Choosing moments to bound the energy of an open chain of 9 sites in the extended Hubbard model

The nine sites have one orbital each, and the eight bonds are 1–2–…–9. The Hamiltonian is H = −t Σ hᵢⱼ + U Σ nᵢ↑nᵢ↓ + V Σ (nᵢ − 1)(nⱼ − 1), where hᵢⱼ = Σσ (c†ᵢσ cⱼσ + h.c.) hops along a bond. Here t = 1, U = 2 and V = 0.5 on the bonds, so energies are in units of t.

E₀ is the lowest energy of this finite lattice model with eight electrons. Which of 12 families of constraints raise a lower bound on it most cheaply?

Bounds are rounded outwards (lower ones down, upper ones up). Unless stated otherwise, gaps and percentages come from the printed numbers.

The one-electron levels are ±1.902, ±1.618, ±1.176, ±0.618 and 0, so eight free electrons close a shell below a gap of 0.618, at a total of −10.63. With the interaction, the best determinant found gives E₀ ≤ −7.9362, and a Lanczos vector of spin 0 over 15,876 determinants gives E₀ ≤ −8.3485. Their difference, 0.4123, serves as the correlation energy.

A ground state makes the matrix ⟨A†B⟩ positive semidefinite for A, B in any list of operators, and has ⟨A†(Σnᵢ − 8)⟩ = 0, so the least ⟨H⟩ under these conditions is a lower bound. The first list has 1, cᵢσ, nᵢ, nᵢ↑nᵢ↓, cᵢ↑cᵢ↓, the spins Sᵢ and their adjoints. Averaging over spin rotations and the symmetry (1↔9, 2↔8, 3↔7, 4↔6) leaves 146 unknown moments, and the bound is −10.9035. No state has the optimal moments found. They make site 2 empty, single and double with probabilities p₀ = 0.098, p₁ = 0.902 and p₂ = 0.000, for which Cauchy–Schwarz limits √(⟨h₁₂⟩² + ⟨h₂₃⟩²) to √(8p₁)(√p₀ + √p₂) = 0.84, yet they have √(1.648² + 1.058²) = 1.96.

At site 2 the equations of motion are
  [c₂↑, H] = −c₁↑ − c₃↑ + 2n₂↓c₂↑ + φc₂↑,
  [n₂↓c₂↑, H] = 2n₂↓c₂↑ + φn₂↓c₂↑ − (n₂↓c₁↑ − S⁻₂c₁↓ + c†₁↓c₂↑c₂↓) − (n₂↓c₃↑ − S⁻₂c₃↓ + c†₃↓c₂↑c₂↓),
where φ = 0.5(n₁ − 1) + 0.5(n₃ − 1) is the potential of the other sites.
They suggest some of these 12 candidates, each taken together with adjoints, spin-rotated images and i ↔ j:
- Hubbard operators: nᵢ↓cᵢ↑ on the 9 sites
- bond hops: c†ᵢσ cⱼσ′ on the 8 bonds
- bond pairs: cᵢσ cⱼσ′ on the 8 bonds
- spin-dressed electrons: Sᶻᵢcⱼ↑ + S⁻ᵢcⱼ↓ on the 8 bonds
- charge-dressed electrons: nᵢcⱼ↑ on the 8 bonds
- pair-dressed holes: c†ⱼ↓cᵢ↑cᵢ↓ on the 8 bonds
- electron triples: cᵢ↑cᵢ↓cⱼ↑ on the 8 bonds
- exchange operators: Sᵢ·Sⱼ on the 8 bonds
- distant spin dressings: Sᶻᵢcₖ↑ + S⁻ᵢcₖ↓ on the 7 pairs i, k two bonds apart
- distant charge dressings: nᵢcₖ↑ on the 7 pairs i, k two bonds apart
- two-site density matrices: ρ ⪰ 0 on the 8 bonds
- three-site density matrices: ρ ⪰ 0 on the 7 connected triples

Each round tries every candidate left. The table gives the share of the remaining gap that it closes, and in brackets the moments that it adds. Of those that close at least 2% and a third of the round's largest share, the best per added moment is kept. A row ends when its family is kept. We stop after six rounds. Figures for sets whose bounds aren't printed use unrounded values.

candidate | round 1 | round 2 | round 3 | round 4 | round 5 | round 6
Hubbard operators | 61% (56) | 56% (44)
bond hops | 85% (152) | 77% (144) | 55% (144)
bond pairs | 40% (68) | 13% (60) | 0% (60) | 1% (52) | 2% (45) | 0% (45)
spin-dressed electrons | 0% (125) | 35% (113) | 16% (169) | 27% (158) | 22% (129)
charge-dressed electrons | 39% (125) | 17% (113) | 58% (169) | 22% (158) | 21% (129) | 32% (213)
pair-dressed holes | 40% (118) | 22% (110) | 4% (166) | 13% (158) | 7% (129) | 21% (213)
electron triples | 0% (79) | 1% (71) | 0% (71) | 0.4% (67) | 0.1% (45) | 0% (45)
exchange operators | 0% (72) | 0% (72) | 0% (72) | 1% (100) | 4% (75) | 3% (75)
distant spin dressings | 0% (103) | 4% (103) | 9% (141) | 19% (128) | 13% (121) | 14% (199)
distant charge dressings | 4% (103) | 0.1% (103) | 23% (141) | 10% (128) | 20% (121) | 28% (199)
two-site density matrices | 39% (12)
three-site density matrices | 79% (269) | 66% (257) | 54% (246) | 42% (213)

round | added | moments | largest block | seconds for the kept set | E₀ ≥ | gap/correlation energy
1 | two-site density matrices | 158 | 10 | 0.09 | −9.9173 | 380%
2 | Hubbard operators | 202 | 10 | 0.06 | −9.0403 | 168%
3 | bond hops | 346 | 18 | 0.2 | −8.6567 | 75%
4 | three-site density matrices | 559 | 18 | 0.5 | −8.5278 | 43%
5 | spin-dressed electrons | 688 | 18 | 0.6 | −8.4877 | 34%
6 | charge-dressed electrons | 901 | 26 | 1.2 | −8.4435 | 23%

The spin-dressed electrons work together with the two-site density matrices: they raise the bound by under 0.001 in round 1, but by 0.550 in round 2. Once the bond hops are in, the gain from charge-dressed electrons falls from 0.402 to 0.066. Leaving one family out of the final set multiplies its gap by 1.00 (two-site density matrices), 1.59 (Hubbard operators), 1.07 (bond hops), 1.59 (three-site density matrices), 1.48 (spin-dressed electrons) and 1.47 (charge-dressed electrons).

Here are some uncertified moments of the optima found, beside the symmetry-averaged trial state's. Spin correlations are left out where the energy needn't fix them yet.

moment | round 1 | round 2 | round 6 | trial state
⟨n₁⟩ | 0.777 | 0.813 | 0.850 | 0.846
⟨n₂⟩ | 0.950 | 0.969 | 0.967 | 0.980
⟨n₃⟩ | 0.878 | 0.850 | 0.824 | 0.807
⟨n₄⟩ | 0.950 | 0.939 | 0.947 | 0.970
⟨n₅⟩ | 0.891 | 0.858 | 0.824 | 0.794
⟨n₁↑n₁↓⟩ | 0.044 | 0.068 | 0.095 | 0.102
⟨n₂↑n₂↓⟩ | 0.110 | 0.191 | 0.181 | 0.187
⟨n₃↑n₃↓⟩ | 0.030 | 0.127 | 0.118 | 0.118
⟨n₄↑n₄↓⟩ | 0.068 | 0.165 | 0.169 | 0.190
⟨n₅↑n₅↓⟩ | 0.041 | 0.130 | 0.116 | 0.117
⟨h₁₂⟩ | 1.428 | 1.533 | 1.545 | 1.599
⟨h₂₃⟩ | 1.323 | 1.124 | 1.052 | 0.996
⟨h₃₄⟩ | 1.224 | 1.288 | 1.305 | 1.339
⟨h₄₅⟩ | 1.279 | 1.225 | 1.195 | 1.188
⟨S₁·S₂⟩ | – | – | −0.337 | −0.355
⟨S₂·S₃⟩ | – | – | −0.149 | −0.126
⟨S₃·S₄⟩ | – | – | −0.228 | −0.231
⟨S₄·S₅⟩ | – | – | −0.198 | −0.175

The mean occupations per one-electron orbital, each rounded on its own, are:

level | round 1 | round 2 | round 6 | trial state
−1.902 | 1.996 | 1.991 | 1.976 | 1.972
−1.618 | 1.994 | 1.986 | 1.965 | 1.964
−1.176 | 1.959 | 1.966 | 1.939 | 1.946
−0.618 | 1.974 | 1.767 | 1.821 | 1.911
0.000 | 0.043 | 0.232 | 0.162 | 0.071
0.618 | 0.016 | 0.031 | 0.062 | 0.055
1.176 | 0.001 | 0.009 | 0.032 | 0.036
1.618 | 0.016 | 0.011 | 0.024 | 0.026
1.902 | 0.001 | 0.008 | 0.019 | 0.019

With the multipliers checked in interval arithmetic, the families kept give −8.4435 ≤ E₀ ≤ −8.3485. For other values of V, here is the bracket with the first list and Hubbard operators, and the share of it that one more family closes.

V | 0 | 0.25 | 1 | 2
E₀ ≤ | −7.706 | −8.007 | −9.202 | −12.520
E₀ ≥ | −8.145 | −8.718 | −10.904 | −15.280
bond hops | 14% | 52% | 82% | 86%
bond pairs | 0% | 2% | 0.4% | 2%
spin-dressed electrons | 54% | 25% | 3% | 4%
charge-dressed electrons | 20% | 55% | 81% | 82%
pair-dressed holes | 7% | 4% | 1% | 3%
electron triples | 0% | 26% | 6% | 7%
exchange operators | 0% | 0% | 0% | 0%
distant spin dressings | 41% | 20% | 2% | 2%
distant charge dressings | 15% | 36% | 57% | 66%
two-site density matrices | 5% | 30% | 28% | 21%
three-site density matrices | 52% | 64% | 72% | 83%